A one-dimensional cluster A₃B with contact forces

The real line holds three bosons A of mass 3 and one particle B of mass 2. H = Σpᵢ²/2mᵢ + Σgᵢⱼδ(xᵢ − xⱼ) over six pairs (ħ = 1), where g(AA) = −2 and g(AB) = −1. Is A₃B stable, and where is the bottom E of its spectrum?

Decimal bounds, including those on the margin of stability, are rounded outwards (lower ones down, upper ones up). Percentages come from the printed bounds.

A pair of reduced mass μ has the cusp exp(−κ|x|), with κ = −μg: κ(AA) = 2 × 3/2 = 3 and κ(AB) = 1 × 6/5 = 6/5. So A₂ is bound at −½ × 3 × 2 = −3 and AB is bound at −½ × 6/5 × 1 = −3/5.

Hall–Post: the internal kinetic energy is the sum of the pairs' relative ones with weights (mᵢ + mⱼ)/11, and each weight divides that pair's energy. That gives E ≥ −3 × 3/(6/11) − 3 × (3/5)/(5/11) = −1023/50 = −20.4600.

Barta: E is at least the least Hψ/ψ of any positive ψ. The product ψ of the six cusps cancels every δ, and decays in each gap at the rate a = Σκ of the pairs spanning it. With vᵢ = −∂ᵢ ln ψ/mᵢ, the two orderings up to reflection have
ordering | a | v | Hψ/ψ = −Σ½mv² | probability
AAAB | 36/5, 42/5, 18/5 | −12/5, −2/5, 8/5, 9/5 | −216/25 − 6/25 − 96/25 − 81/25 = −399/25 | 2/3
AABA | 36/5, 42/5, 36/5 | −12/5, −2/5, 3/5, 12/5 | −216/25 − 6/25 − 9/25 − 216/25 = −447/25 | 1/3
The least value, in AABA, proves E ≥ −447/25 = −17.8800. The probabilities go as 1/Πa, and averaging gives E ≤ −83/5 = −16.6000.

The v need not be a gradient. Squaring ∂ᵢ + mᵢvᵢ proves E ≥ −max Σ½mv² whenever the separation speeds of two neighbours, before and after their exchange, add up to at least −2g: 4 for AA and 2 for AB. The optimum rounds to this, with v reversed and negated in mirror images.
ordering | v | Σ½mv²
AAAB | −2.43, −0.43, 1.57, 1.95 | 16.63455
AABA | −2.35, −0.35, 0.65, 2.27 | 16.61935
In AAAB, for instance, AA has 2 × 2 = 4 and AB has 0.38 + 1.62 = 2 with AABA. Hence E ≥ −16.63455.

For an upper bound, let the rate in a gap depend freely on the two groups that it separates: a = 7.2 for A–A₂B, 3.8 for B–A₃ and 8.4 for A₂–AB.
ordering | probability | v | Σ½mv² | contacts Σga
AAAB | 0.6545 | −2.4, −0.4, 23/15, 1.9 | 16.02 | −14.4 − 16.8 − 3.8 = −35
AABA | 0.3455 | −2.4, −0.4, 0.6, 2.4 | 17.88 | −14.4 − 8.4 − 7.2 = −30
The unrounded entries give E ≤ −16.6123, and sums of 3, 8 and 24 such functions, with identical particles told apart and then symmetrized, give −16.6172, −16.6196 and −16.6201 (0.85 s).

Against E ≤ −16.6201, relative gaps are 23% for Hall–Post, 7.6% for Barta and 0.054% for the unrounded v, whose bound is −16.6290 (8 ms). Uncertified, the optimum's multipliers (and the trial state) give probability 0.636 (0.646) to AAAB and 0.364 (0.354) to AABA, while ⟨δ⟩ is 4.23 (4.22) for AA and 2.63 (2.64) for AB.

The same bound on the fragments gives thresholds of −12 for B + A₃, at least −5.1436 for A + A₂B and −18/5 for A₂ + AB. So A₃B is stable, by at least 4.6201 and at most 4.6290, against B + A₃.